An off-centre donor in a parabolic dot

The confinement has ω_x = 0.25, ω_y = 0.25 and ω_z = 1. In effective atomic units and without spin, H = ½p² + 0.03125(x − 2)² + 0.03125y² + ½z² − 1/r. Enclose E, the lowest level with even parity under y → −y and even parity under z → −z, in the 3D continuum.

Bounds, including intermediate ones, are rounded outwards (lower ones down, upper ones up). Gaps and percentages come from the printed numbers.

Expanded, H = H₀ − 1/r with H₀ = ½p² + 0.03125ρ² + ½z² − 0.125x + 0.125, where ρ² = x² + y². Its normal modes have Ω = 0.25 along x; Ω = 0.25 along y; Ω = 1 along z. So its spectrum in the sector starts at E₀ = 0.75.

Dropping the harmonic terms leaves the Coulomb level n = 1, so E ≥ −1/2. Giving 0.39p² to the attraction puts its level n = 1 at −0.5/0.78. Then H₀ − 0.39p² starts at 0.75·√0.22 ≥ 0.3517. Together, E ≥ −0.2894. From above, the trial function e^(−λr) with nℓ, abs(m) = 1s, 0 has ⟨H⟩ = 0.5λ² − λ + 0.125 + 0.5625/λ², and λ = 1.4 gives E ≤ −0.0080.

To prove E ≥ ε, show that H − ε has no negative eigenvalue. For a share t of the kinetic energy, write H − ε = [t(p² + λ²)/2 − 1/r] + W. The bracket is diagonal in the Sturmians, which are Coulomb functions with the common exponent λ and ⟨1/r⟩ = 1. Its entries are tλn − 1, with n = radial nodes + ℓ + 1, so only the first few are negative. If W ≥ 0, then W ≥ WP(PWP)⁻¹PW for any projector P (Aronszajn), and with P on a few Sturmians that leaves a finite matrix. For one function φ, with w = ⟨s, Wφ⟩ on each Sturmian s, the determinant changes sign, so that one negative eigenvalue is lifted, if ⟨φ, Wφ⟩ + Σw²/(tλn − 1) < 0. Sturmians left out of a table have w = 0.

Take t = 0.56, λ = 1.5 and ε = −0.146. Then H₀ − 0.28p² starts at 0.75·√0.44 ≥ 0.49749. That is at least ε + tλ²/2 = 0.484, so W ≥ 0. For the single Sturmian φ with nℓ, abs(m) = 1s, 0,
  Wφ = [0.66/r − 0.854 + 0.03125ρ² + ½z² − 0.125x]φ.
The table has each operator's element between s and φ at λ = 1. By scaling, w is their sum with the weights −0.854/1.5 ≈ −0.56933, 0.03125/1.5³ ≈ 0.0092593, 0.5/1.5³ ≈ 0.14815 and −0.125/1.5² ≈ −0.055556, plus 0.66 for s = φ.
s (nℓ, abs(m)) | overlap | ρ² | z² | x | w | tλn − 1 | w²/(tλn − 1)
1s, 0 | 1 | 2 | 1 | 0 | 0.2573 | −0.16 | −0.4138
2s, 0 | −√2/2 | −3√2 | −3√2/2 | 0 | 0.04902 | 0.68 | 0.003534
2p, 1 | 0 | 0 | 0 | −√2 | 0.07857 | 0.68 | 0.009078
3s, 0 | 0 | 2√3 | √3 | 0 | 0.2887 | 1.52 | 0.05483
3p, 1 | 0 | 0 | 0 | √2/2 | −0.03928 | 1.52 | 0.0010
3d, 0 | 0 | −√6 | √6 | 0 | 0.3402 | 1.52 | 0.07614
4s, 0 | 0 | −1 | −1/2 | 0 | −0.08333 | 2.36 | 0.002942
4d, 0 | 0 | 1 | −1 | 0 | −0.1389 | 2.36 | 0.008175
The last column and ⟨φ, Wφ⟩ = 0.2573 add up to −8.0e-4 < 0. That lifts the bracket's only negative entry, so E ≥ −0.146.

A mixture φ = Σ c·s does better, at t = 0.41, λ = 1.8 and ε = −0.105. Then H₀ − 0.205p² starts at 0.75·√0.59 ≥ 0.57608. That covers ε + tλ²/2 = 0.5592. With ⟨X⟩ for ⟨s, Xφ⟩ at λ = 1.8,
  w = ⟨s, Wφ⟩ = 1.062·n·c − 1.39⟨1⟩ + 0.03125⟨ρ²⟩ + 0.5⟨z²⟩ − 0.125⟨x⟩.
s (nℓ, abs(m)) | c | ⟨1⟩ | ⟨ρ²⟩ | ⟨z²⟩ | ⟨x⟩ | w | tλn − 1 | w²/(tλn − 1)
1s, 0 | 20 | 12.682 | 9.5946 | 4.1673 | 0.43649 | 5.941 | −0.262 | −134.7
2s, 0 | −4 | −11.621 | −22.277 | −8.9109 | −0.92593 | 2.621 | 0.476 | 14.43
2p, 1 | −1 | −1.1111 | −2.0576 | −0.51440 | −12.212 | 0.6254 | 0.476 | 0.82
3s, 0 | −1 | 1.055 | 19.86 | 6.291 | 0.7560 | −0.9808 | 1.214 | 0.79
3p, 1 | 0 | 0.5556 | 3.086 | 0.7716 | 7.837 | −1.270 | 1.214 | 1.329
3d, 2 | 0 | 0 | 0 | 0 | 0.9259 | −0.1157 | 1.214 | 0.011
3d, 0 | −1 | −1.667 | −15.34 | 8.143 | −0.5346 | 2.790 | 1.214 | 6.412
4s, 0 | 0 | 0.9623 | −5.052 | 0.6239 | −0.2182 | −1.156 | 1.952 | 0.68
4p, 1 | 0 | 0 | −1.952 | −0.4880 | −0.06844 | −0.2964 | 1.952 | 0.045
4d, 2 | 0 | 0 | 0 | 0 | −0.3780 | 0.04725 | 1.952 | 0.0011
4d, 0 | 0 | 0.6804 | 8.994 | −0.1742 | 0.2182 | −0.7791 | 1.952 | 0.31
4f, 1 | 0 | 0 | 1.0625 | −1.0625 | 1.6563 | −0.7051 | 1.952 | 0.25
5s, 0 | 0 | 0 | −2.205 | −2.511 | 0 | −1.324 | 2.69 | 0.65
5p, 1 | 0 | 0 | 0.4601 | 0.1150 | −0.7257 | 0.1626 | 2.69 | 0.0098
5d, 0 | 0 | 0 | −0.7260 | −3.989 | 0 | −2.017 | 2.69 | 1.512
5f, 1 | 0 | 0 | −0.3757 | 0.3757 | −0.5856 | 0.2493 | 2.69 | 0.023
5g, 0 | 0 | 0 | 3.012 | −3.012 | 0 | −1.412 | 2.69 | 0.74
6s, 0 | 0 | 0 | 1.041 | 0.7777 | 0 | 0.4214 | 3.428 | 0.052
6d, 0 | 0 | 0 | −0.44906 | 1.4114 | 0 | 0.6917 | 3.428 | 0.14
6g, 0 | 0 | 0 | −0.9525 | 0.9525 | 0 | 0.4465 | 3.428 | 0.058
Here Σ cw = 105.9 and the last column sums to −106.4. Their total is negative, so E ≥ −0.105.

Now P takes all Sturmians with n ≤ N. The upper bound is Rayleigh–Ritz's in the same shells, with its own λ, and both are checked in interval arithmetic.
N | functions | λ | t | lower | upper | gap/binding | seconds, given λ
1 | 1 | 1.6 | 0.51 | −0.133 | −0.008 | 0.15 | 0.02
2 | 3 | 2.2 | 0.307 | −0.121 | −0.041 | 0.095 | 0.04
3 | 7 | 1.5 | 0.54 | −0.109 | −0.081 | 0.033 | 0.03
5 | 22 | 2 | 0.349 | −0.09301 | −0.09129 | 0.0020 | 0.05
7 | 50 | 2.5 | 0.238 | −0.09239 | −0.09210 | 3.4e-4 | 0.07
10 | 125 | 3 | 0.172 | −0.0922179 | −0.0922064 | 1.4e-5 | 0.2
14 | 308 | 2.5 | 0.2388 | −0.09221130 | −0.09221106 | 2.8e-7 | 2
λ and t are only roughly tuned in each row, so a row can do worse than an earlier bound. The binding energy obeys 0.84221106 ≤ E₀ − E ≤ 0.84221130, and relative gaps use its lower end. The earlier lower bounds fall short of the best upper one by 48% (free atom), 23% (shared kinetic energy), 6.4% (one-function projection) and 1.5% (mixture). For a host like CdTe (mass 0.1, permittivity 10) the energy unit is 27.2 meV, so this level lies about 22.9 meV below E₀.

Perturbation theory from −1/2 adds 0.6875 at first order, and −1161/1024 (ℓ = 0), −9/256 (ℓ = 1) and −375/512 (ℓ = 2) at second order. Its total, −1.71, is below the best lower bound by 192% of the binding energy.

Keeping only the lowest angular momenta, at N = 10 and the same λ, with t searched afresh:
max ℓ | its weight in ψ at N = 14 (uncertified) | lower | upper
0 | 0.9591 | −0.131 | −0.042
1 | 0.0165 | −0.120 | −0.050
2 | 0.0222 | −0.0947 | −0.0873
3 | 0.0011 | −0.0944 | −0.0890
4 | 9.9e-4 | −0.09247 | −0.09165

The best Ritz function's moments (uncertified), with the first trial's in brackets, are ⟨1/r⟩ ≈ 1.25 (1.40), ⟨x²⟩ ≈ 0.722 (0.510), ⟨y²⟩ ≈ 0.636 (0.510), ⟨z²⟩ ≈ 0.361 (0.510) and ⟨x⟩ ≈ 0.215 (0).

Varying the offset, which leaves E₀ the same:
offset | binding at least | at most
0.2 | 0.95310 | 0.95320
1.2 | 0.91382 | 0.91383
2 | 0.84221 | 0.84222
2.6 | 0.76551 | 0.76552

The sector's lowest level of H + gx is concave in g, and its slope is the mean ⟨x⟩. So the chords between lower bounds at ±g and E ≤ −0.09221106 enclose that mean.
g | lower at g | lower at −g | mean ≥ | ≤
0.04 | −0.08513738 | −0.10251206 | 0.176 | 0.258
0.004 | −0.09136714 | −0.09308761 | 0.2109 | 0.2192
0.0004 | −0.09212545 | −0.09229762 | 0.2140 | 0.2164